Three-index conditions on a few orbitals: BeH₂⁻ with H1–Be–H2 at 150°, (5e, 6o)

The model geometry is C2v, with these bond lengths in Å: each Be–H 1.41. Angle: H1–Be–H2 127°. From there the angle H1–Be–H2 is set to 150°. H is the Coulomb Hamiltonian of 5 electrons in the 6 natural orbitals of a ²A₁ CASSCF/cc-pVTZ solution, with 1 inner orbital (1 a₁) kept full. This finite model is defined by its integrals in double precision, and its lower bounds say nothing about the continuum.

Orbitals (C2v labels; main atomic weights):
1 (a₁): σ(Be–H); H 1s 59%, Be 2s 40%
2 (b₂): σ(Be–H); H 1s 86%, Be 2p 14%
3 (a₁): on Be; Be 2p 63%, Be 2s 16%, non-valence 17%
4 (a₁): σ*(Be–H); Be 2s 41%, H 1s 36%
5 (b₂): σ*(Be–H); Be 2p 80%, H 1s 13%
6 (b₁): Be 2pπ

The determinant Φ with occupations |221000⟩ and unpaired spins up lies at −15.7280 hartree. E is H's lowest doublet eigenvalue, in millihartree (mEh) from there, and −E will be called the correlation energy. On which orbitals must T1 and T2′ be imposed to mend the DQG lower bound?

Energy bounds are rounded outwards (lower ones down, upper ones up). The gaps and percentages that follow come from the printed numbers.

⟨H⟩ is linear in the one- and two-electron density matrices (the moments), so its minimum under conditions that every state obeys is a lower bound, here certified in interval arithmetic. The minimizing moments are called the optimum. With annihilators a, occupations n = a†a and their total N, ⟨B†B⟩ ≥ 0 for any linear combination B of monomials aa (D), a†a† (Q) or a†a (G). For aaa (T1) or a†aa (T2), the three-electron terms cancel in ⟨B†B + BB†⟩ ≥ 0. T2′ is ⟨B†B + CC†⟩ ≥ 0, where C is of type a†aa and B adds single annihilators to it. With S_z = S = 1/2, the sum rules are ⟨X(N↑ − 3)⟩ = ⟨X(N↓ − 2)⟩ = ⟨XS₊⟩ = 0 for X = 1 or a†a.

Full CI (59 ²A₁ functions) gives a state Ψ with the leading weights |221000⟩ 0.976, |111110⟩ 0.0081, |201200⟩ 0.0049, |021200⟩ 0.0033, |021002⟩ 0.0021, |201020⟩ 0.0017 and occupations 1.978, 1.976, 1.000, 0.027, 0.014, 0.006. Ψ proves E ≤ −30.4927 and is numerically exact, so a lower bound's gap to that is its own slack. DQG gives E ≥ −32.064 in 0.1 s, a gap of 1.5713 mEh, or 5.2% of the correlation energy.

Restricted to k orbitals, T1 and T2′ are matrices with one row for each operator, or C(2k,3) + 2k C(2k,2) + 2k rows. The DQG optimum, with (uncertified) occupations 1.977, 1.972, 0.999, 0.028, 0.015, 0.009, violates them by over 10⁻⁵ on 7 of the 15 pairs, 18 of the 20 triples and 15 of the 15 quadruples of orbitals. An eigenvalue is the least value of a condition's mean square over B with coefficients of norm 1. Each line below adds the conditions on one of the most violated sets to DQG, or on all sets of a size at once, as separate matrices.
orbitals | rows | lowest eigenvalue | E ≥ | DQG gap closed
{3,6} | 32 | −0.00047 | −32.046 | 1.1%
{1,6} | 32 | −0.00043 | −32.054 | 0.6%
{1,3,4} | 116 | −0.0013 | −31.962 | 6.5%
{1,4,6} | 116 | −0.0012 | −31.977 | 5.5%
{3,4,6} | 116 | −0.0011 | −31.984 | 5.1%
{1,2,4,5} | 288 | −0.0027 | −31.613 | 29%
{1,3,4,6} | 288 | −0.0022 | −31.719 | 22%
{1,2,3,6} | 288 | −0.0020 | −31.842 | 14%
{1,2,3,4} | 288 | −0.0018 | −31.759 | 19%
all pairs | 480 | – | −32.023 | 2.6%
all triples | 2320 | – | −31.790 | 17%
all quadruples | 4320 | – | −31.184 | 56%

Now grow the best of those quadruples, 1, 2 [σ(Be–H)] and 4, 5 [σ*(Be–H)], by adding each time the orbital that exposes the lowest eigenvalue. The DQG optimum violates T1 on the set. For B = a₅↑a₄↑a₂↑ (braces are anticommutators), {B†, B} = n₂↑n₄↑n₅↑ + (1−n₂↑)(1−n₄↑)(1−n₅↑) = 1 − n₂↑ − n₄↑ − n₅↑ + n₂↑n₄↑ + n₂↑n₅↑ + n₄↑n₅↑ has the mean 0.0006 in Ψ, but −0.0005 in that optimum.
The DQG optimum violates T2′ on the set. Take B₁ = a†₂↑a₅↑a₁↓ and B₂ = a†₁↑a₄↑a₁↓.
rounded mean of | Ψ | DQG
{B₁†, B₁} = n₁↓(1−n₂↑)n₅↑ + (1−n₁↓)n₂↑(1−n₅↑) = n₂↑ − n₁↓n₂↑ + n₁↓n₅↑ − n₂↑n₅↑ | 0.0082 | 0.0065
{B₂†, B₂} = (1−n₁↑)n₁↓n₄↑ + n₁↑(1−n₁↓)(1−n₄↑) | 0.0047 | 0.0010
{B₁†, B₂} = −[n₁↓ + (1−n₁↓)]a†₁↑a†₅↑a₄↑a₂↑ = −a†₁↑a†₅↑a₄↑a₂↑ | 0.0046 | 0.0043
In the last column the cross term's size exceeds the Cauchy–Schwarz limit √(0.0065×0.0010) = 0.0025. For B = B₁ − 2B₂, ⟨B†B + BB†⟩ = 0.0065 + 4×0.0010 − 4×0.0043 = −0.0067, against 0.0086 in Ψ. With 288 rows on {1,2,4,5} (0.2 s), E ≥ −31.613: 29% of the DQG gap is closed.

Adding orbital 3 or 6 would expose an eigenvalue of −0.0020 or −0.0011, so 3 [on Be] is next. The previous optimum violates T1 on the enlarged set. Take B₁ = a₃↓a₂↑a₁↑ and B₂ = a₃↓a₃↑a₂↑.
rounded mean of | Ψ | optimum
{B₁†, B₁} = n₁↑n₂↑n₃↓ + (1−n₁↑)(1−n₂↑)(1−n₃↓) = 1 − n₁↑ − n₂↑ − n₃↓ + n₁↑n₂↑ + n₁↑n₃↓ + n₂↑n₃↓ | 0.0007 | 0.0015
{B₂†, B₂} = n₂↑n₃↑n₃↓ + (1−n₂↑)(1−n₃↑)(1−n₃↓) | 0.0002 | 0.0001
{B₁†, B₂} = −[n₂↑n₃↓ − (1−n₂↑)(1−n₃↓)]a†₁↑a₃↑ = (1 − n₂↑ − n₃↓)a†₁↑a₃↑ | −0.0002 | −0.0010
In the last column the cross term's size exceeds the Cauchy–Schwarz limit √(0.0015×0.0001) = 0.0004. For B = B₁ + 2B₂, ⟨B†B + BB†⟩ = 0.0015 + 4×0.0001 − 4×0.0010 = −0.0021, against 0.0007 in Ψ.
The previous optimum violates T2′ on the enlarged set. Take B₁ = a†₃↑a₅↓a₂↓, B₂ = a†₅↑a₅↓a₃↓ and B₃ = a†₅↑a₅↓a₄↓.
rounded mean of | Ψ | optimum
{B₁†, B₁} = n₂↓(1−n₃↑)n₅↓ + (1−n₂↓)n₃↑(1−n₅↓) = n₃↑ − n₂↓n₃↑ + n₂↓n₅↓ − n₃↑n₅↓ | 0.00795 | 0.00786
{B₂†, B₂} = n₃↓(1−n₅↑)n₅↓ + (1−n₃↓)n₅↑(1−n₅↓) | 0.00442 | 0.00429
{B₃†, B₃} = n₄↓(1−n₅↑)n₅↓ + (1−n₄↓)n₅↑(1−n₅↓) | 0.00048 | 0.00050
{B₁†, B₂} = [n₅↓ + (1−n₅↓)]a†₂↓a†₅↑a₃↓a₃↑ = a†₂↓a†₅↑a₃↓a₃↑ | 0.00014 | 0.00040
{B₁†, B₃} = [n₅↓ + (1−n₅↓)]a†₂↓a†₅↑a₄↓a₃↑ = a†₂↓a†₅↑a₄↓a₃↑ | −0.00060 | −0.00145
{B₂†, B₃} = [(1−n₅↑)n₅↓ − n₅↑(1−n₅↓)]a†₃↓a₄↓ = −(n₅↑ − n₅↓)a†₃↓a₄↓ | 0.00090 | 0.00155
For B = B₁ − B₂ + 4B₃, the last column gives ⟨B†B + BB†⟩ = 0.00786 + 0.00429 + 16×0.00050 − 2×0.00040 − 8×0.00145 − 8×0.00155 = −0.00465, against 0.00777 in Ψ. With 580 rows on {1,2,3,4,5} (0.6 s), E ≥ −30.6903: 87% of the DQG gap is closed.

Orbital 6 [Be 2pπ] comes last. The previous optimum violates T1 on the enlarged set. Take B₁ = a₆↑a₅↑a₄↓, B₂ = a₆↑a₅↓a₄↑ and B₃ = a₆↑a₂↓a₁↑.
rounded mean of | Ψ | optimum
{B₁†, B₁} = n₄↓n₅↑n₆↑ + (1−n₄↓)(1−n₅↑)(1−n₆↑) = 1 − n₄↓ − n₅↑ − n₆↑ + n₄↓n₅↑ + n₄↓n₆↑ + n₅↑n₆↑ | 0.98104 | 0.98096
{B₂†, B₂} = n₄↑n₅↓n₆↑ + (1−n₄↑)(1−n₅↓)(1−n₆↑) | 0.98075 | 0.98070
{B₃†, B₃} = n₁↑n₂↓n₆↑ + (1−n₁↑)(1−n₂↓)(1−n₆↑) | 0.00416 | 0.00391
{B₁†, B₂} = [n₆↑ + (1−n₆↑)]a†₄↓a†₅↑a₅↓a₄↑ = a†₄↓a†₅↑a₅↓a₄↑ | −0.00418 | −0.00421
{B₁†, B₃} = [n₆↑ + (1−n₆↑)]a†₄↓a†₅↑a₂↓a₁↑ = a†₄↓a†₅↑a₂↓a₁↑ | 0.04339 | 0.04345
{B₂†, B₃} = [n₆↑ + (1−n₆↑)]a†₄↑a†₅↓a₂↓a₁↑ = a†₄↑a†₅↓a₂↓a₁↑ | −0.04552 | −0.04584
For B = B₁ − B₂ − 20B₃, the last column gives ⟨B†B + BB†⟩ = 0.98096 + 0.98070 + 400×0.00391 + 2×0.00421 − 40×0.04345 − 40×0.04584 = −0.03752, against 0.07775 in Ψ.
The previous optimum violates T2′ on the enlarged set. For B = a†₆↑a₆↓a₄↑, {B†, B} = n₄↑(1−n₆↑)n₆↓ + (1−n₄↑)n₆↑(1−n₆↓) = n₆↑ − n₄↑n₆↑ + n₄↑n₆↓ − n₆↑n₆↓ has the rounded mean 0.00000 in Ψ, but −0.00006 in that optimum. With 1,024 rows on {1,2,3,4,5,6} (0.9 s), E ≥ −30.4973: 99.7% of the DQG gap is closed, and 0.0046 mEh (0.015% of the correlation energy) is left.

Leaving one orbital out loses part of the full gain, from DQG to T1 and T2′ on all orbitals:
orbital | occupation in Ψ | E ≥ | share of the full gain lost
1 [σ(Be–H)] | 1.978 | −31.666 | 75%
2 [σ(Be–H)] | 1.976 | −31.495 | 64%
3 [on Be] | 1.000 | −31.067 | 36%
4 [σ*(Be–H)] | 0.027 | −31.698 | 77%
5 [σ*(Be–H)] | 0.014 | −31.437 | 60%
6 [Be 2pπ] | 0.006 | −30.6903 | 12%

So 5 of the 6 orbitals, with 57% of the rows, bring 88% of what all 6 gain.